Spectral gap of a quantum graph with twelve vertices and 20 wires

The wires are AB, AC, AD, CJ, DE, DI, EI, GJ, JK, KL of length 1; BE, BF, BH, CF, DF, EG, FH, GI, HI, HK of length 2. The Hamiltonian is −d²/dx², with ψ continuous and outgoing slopes that add up to zero at each vertex, so λ₁ = 0. Bound the gap λ₂. Then enclose the next levels.

Bounds are rounded outwards (lower ones down, upper ones up). Percentages and ratios come from the printed bounds.

Cutting KL disconnects the graph, so rearrangement compares it only with an interval of the same length 30 (Nicaise): λ₂ ≥ π²/900 ≥ 0.0109.

From above, take ψ linear on each wire, with A = −2, B = −3, C = 1, D = −3, E = −3, F = −3, G = 2, H = 2, I = −2, J = 5, K = 10, L = 12.

wire | ℓ | ∫ψ′² | ∫ψ | ∫ψ²
AB | 1 | 1 | −5/2 | 19/3
AC | 1 | 9 | −1/2 | 1
AD | 1 | 1 | −5/2 | 19/3
BE | 2 | 0 | −6 | 18
BF | 2 | 0 | −6 | 18
BH | 2 | 25/2 | −1 | 14/3
CF | 2 | 8 | −2 | 14/3
CJ | 1 | 16 | 3 | 31/3
DE | 1 | 0 | −3 | 9
DF | 2 | 0 | −6 | 18
DI | 1 | 1 | −5/2 | 19/3
EG | 2 | 25/2 | −1 | 14/3
EI | 1 | 1 | −5/2 | 19/3
FH | 2 | 25/2 | −1 | 14/3
GI | 2 | 8 | 0 | 8/3
GJ | 1 | 9 | 7/2 | 13
HI | 2 | 8 | 0 | 8/3
HK | 2 | 32 | 12 | 248/3
JK | 1 | 25 | 15/2 | 175/3
KL | 1 | 4 | 11 | 364/3
all | 30 | 321/2 | 1/2 | 399

With its mean removed, λ₂ ≤ (321/2)/(399 − (1/2)²/30) = 19260/47879 ≤ 0.4023.

On all such functions, ∫ψ′² − 0.39∫ψ² has the diagonal (2.61, 1.59, 1.98, 2.85, 2.22, 0.96, 1.35, 0.96, 2.22, 2.61, 1.98, 0.87) and the off-diagonals −1.065 for ℓ = 1 and −0.63 for ℓ = 2. Of its pivots 2.61, 1.16, 1.38, 1.99, 0.846, −2.91, 1.24, 1.84, 1.29, 1.32, 1.34, 0.022, one is negative, so these functions' gap exceeds 0.39. The rest of a general ψ vanishes at the vertices, adds its energy without a cross term, and costs at least π²/4. By Cauchy–Schwarz, 1/λ₂ ≤ 1/0.39 + 4/π², so λ₂ ≥ 0.3367. Dividing the wires into equal elements, the same two arguments give:

length | nodes | lower | upper | width/upper | time
1 | 22 | 0.370 | 0.386 | 4.1% | 1 ms
1/2 | 52 | 0.3730 | 0.3766 | 0.96% | 3 ms
1/4 | 112 | 0.37349 | 0.37439 | 0.24% | 7 ms
1/8 | 232 | 0.37361 | 0.37384 | 0.062% | 30 ms

On a wire of length ℓ, a solution of energy k² is fixed by its end values, which allows an exact count. The number of levels below k² is Σ⌊kℓ/π⌋ plus the number of negative Gaussian pivots of the vertex matrix with diagonal Σ cot kℓ and off-diagonals −1/sin kℓ.

Here every kℓ is below π, so only the pivots count.

k | pivots, A to L | count
0.61127 | 4.28, 1.81, 2.23, 3.22, 1.17, −6.77, 1.93, 2.74, 1.64, 1.91, 2.13, 1.0×10⁻⁵ | 1
0.61128 | 4.28, 1.81, 2.23, 3.22, 1.17, −6.77, 1.93, 2.74, 1.64, 1.91, 2.13, −5.1×10⁻⁵ | 2

The count alone gives 0.373651 ≤ λ₂ ≤ 0.373664, and its lower bound is 34 times the first one.

The same count encloses the next levels, here beside Friedlander's lower bound (nπ/60)² and the levels ((n − 1)π/30)² of an interval, which are no bound in general.

n | Friedlander | interval | lower | upper
3 | 0.0246 | 0.0439 | 0.4203 | 0.4204
4 | 0.0438 | 0.0987 | 0.6184 | 0.6185
5 | 0.0685 | 0.175 | 0.8425 | 0.8426
6 | 0.0986 | 0.274 | 1.047 | 1.048
7 | 0.134 | 0.395 | 1.176 | 1.177
8 | 0.175 | 0.537 | 1.581 | 1.582
9 | 0.222 | 0.702 | 1.772 | 1.774
10 | 0.274 | 0.888 | 2.467 | 2.468
11 | 0.331 | 1.10 | 2.467 | 2.468
12 | 0.394 | 1.33 | 2.467 | 2.468